Lowest level of an undecomino with free, repulsive and attractive walls

· A B C ·
· D E F ·
G H I J K

In the union of these 11 unit squares, a particle has the energy ∫|∇ψ|² + ∮αψ², so that ∂ψ/∂n + αψ = 0 on the boundary. Here α = −1 along the top of G; α = 3 along the bottom of GHIJK, the left of AD and the right of CF; and α = 0 (free, or Neumann) on every other wall. Bound the lowest eigenvalue λ, in the continuum, and decide its sign. How does λ respond to a change of one wall?

Bounds are rounded outwards (lower ones down, upper ones up). Gaps come from the printed numbers.

A constant ψ gives λ ≤ (3×9 − 1×1)/11 = 26/11. Along a straight run of squares, the energy per unit probability is at least the lowest level of an interval with the same length and end coefficients.

direction | runs | length | α at the ends | level ≥
along x | ABC, DEF | 3 | 3, 3 | 0.741
along x | GHIJK | 5 | 0, 0 | 0
along y | ADH, BEI, CFJ | 3 | 0, 3 | 0.222
along y | G | 1 | −1, 3 | −0.610
along y | K | 1 | 0, 3 | 1.421

No square's two runs are cheaper than G's, so slicing gives λ ≥ −0.61.

From above, try a piecewise bilinear ψ with these corner values:

 ·  2  7  7  2  ·
 ·  2  7  7  2  ·
17  6  6  5  2  1
 3  3  2  1  1  0

Summed over A to K, ∫|∇ψ|² = (150 + 0 + 150 + 76 + 16 + 106 + 736 + 76 + 102 + 60 + 12)/6 = 742/3 and ∫ψ² = (804 + 1764 + 804 + 1024 + 1414 + 628 + 2230 + 688 + 492 + 210 + 42)/36 = 2525/9. The integral of ψ² is 427/3 where α = −1 and 145/3 where α = 3. So λ ≤ 90/101 ≤ 0.8911.

Hersch's method gives each shared edge its own number p, and adds p∫ψ² over that edge to the energy on one side and −p∫ψ² on the other, which changes nothing in total. Each square then separates into intervals with these Robin coefficients at their ends (α at walls), and λ is at least the lowest square's level. The table gives each interval's two coefficients and its ground state, with rounded constants and coordinates measured within the square, and adds up the exact levels, each rounded down.

square | x ends: ground state | y ends: ground state | level ≥
A | (3, −0.3): sin(0.958x + 0.31) | (−0.4, 0): cosh(0.678(1−y)) | 0.918 − 0.460 = 0.458
B | (0.3, 0.5): cos(0.861x − 0.34) | (−0.3, 0): cosh(0.577(1−y)) | 0.741 − 0.333 = 0.408
C | (−0.5, 3): sin(0.732(1−x) + 0.24) | (0, 0): 1 | 0.536
D | (3, 0.5): sin(1.45x + 0.45) | (−1.2, 0.4): cosh(1.30(1−y) + 0.32) | 2.107 − 1.687 = 0.420
E | (−0.5, 0.7): sinh(0.375(1−x) + 0.60) | (0.3, 0.3): cos(0.756y − 0.38) | −0.141 + 0.571 = 0.430
F | (−0.7, 3): sin(0.336(1−x) + 0.11) | (0.3, 0): cos(0.522(1−y)) | 0.112 + 0.272 = 0.384
G | (0, 1.5): cos(0.988x) | (3, −1): sinh(0.781y + 0.27) | 0.976 − 0.610 = 0.366
H | (−1.5, 0.7): cosh(1.55(1−x) + 0.49) | (3, 1.2): sin(1.68y + 0.51) | −2.409 + 2.823 = 0.414
I | (−0.7, 0.7): exp(−0.7x) | (3, −0.3): sin(0.958y + 0.31) | −0.490 + 0.918 = 0.428
J | (−0.7, 0.7): exp(−0.7x) | (3, −0.3): sin(0.958y + 0.31) | −0.490 + 0.918 = 0.428
K | (−0.7, 0): cosh(0.948(1−x)) | (3, 0): cos(1.19(1−y)) | −0.898 + 1.421 = 0.523

Hence λ ≥ 0.366, set by G. Subdividing tightens this. Each row below uses the optimal p on its grid for the lower bound, and Rayleigh–Ritz with piecewise biquadratic functions for the upper one. The best trial state's kinetic energy is 1.94. Graded parts grow as 1:3:5:… from both ends.

parts per side | numbers p | functions | lower | upper | gap/kinetic energy | time
1 | 14 | 61 | 0.379 | 0.627 | 13% | 8 ms
2 equal | 72 | 209 | 0.450 | 0.579 | 6.6% | 20 ms
4 graded | 320 | 769 | 0.516 | 0.553 | 1.9% | 40 ms
8 graded | 1344 | 2945 | 0.5382 | 0.5478 | 0.49% | 0.1 s
16 graded | 5504 | 11521 | 0.5444 | 0.5470 | 0.13% | 0.6 s

The attraction is too weak to pull λ below zero, which the printed certificate is the first to prove.

With a single wall changed, the same two methods give these enclosures of λ, for seven of the eight walls.

wall | α | lower | upper
top of G | −1 → 0 | 0.9197 | 0.9199
right of CF | 3 → 0 | 0.4186 | 0.4202
left of AD | 3 → 0 | 0.2612 | 0.2621
bottom of GHIJK | 3 → 0 | −0.4142 | −0.4103
top of K | 0 → ∞ | 0.5450 | 0.5497
right of K | 0 → ∞ | 0.5435 | 0.5479
left of G | 0 → ∞ | 0.9209 | 0.9212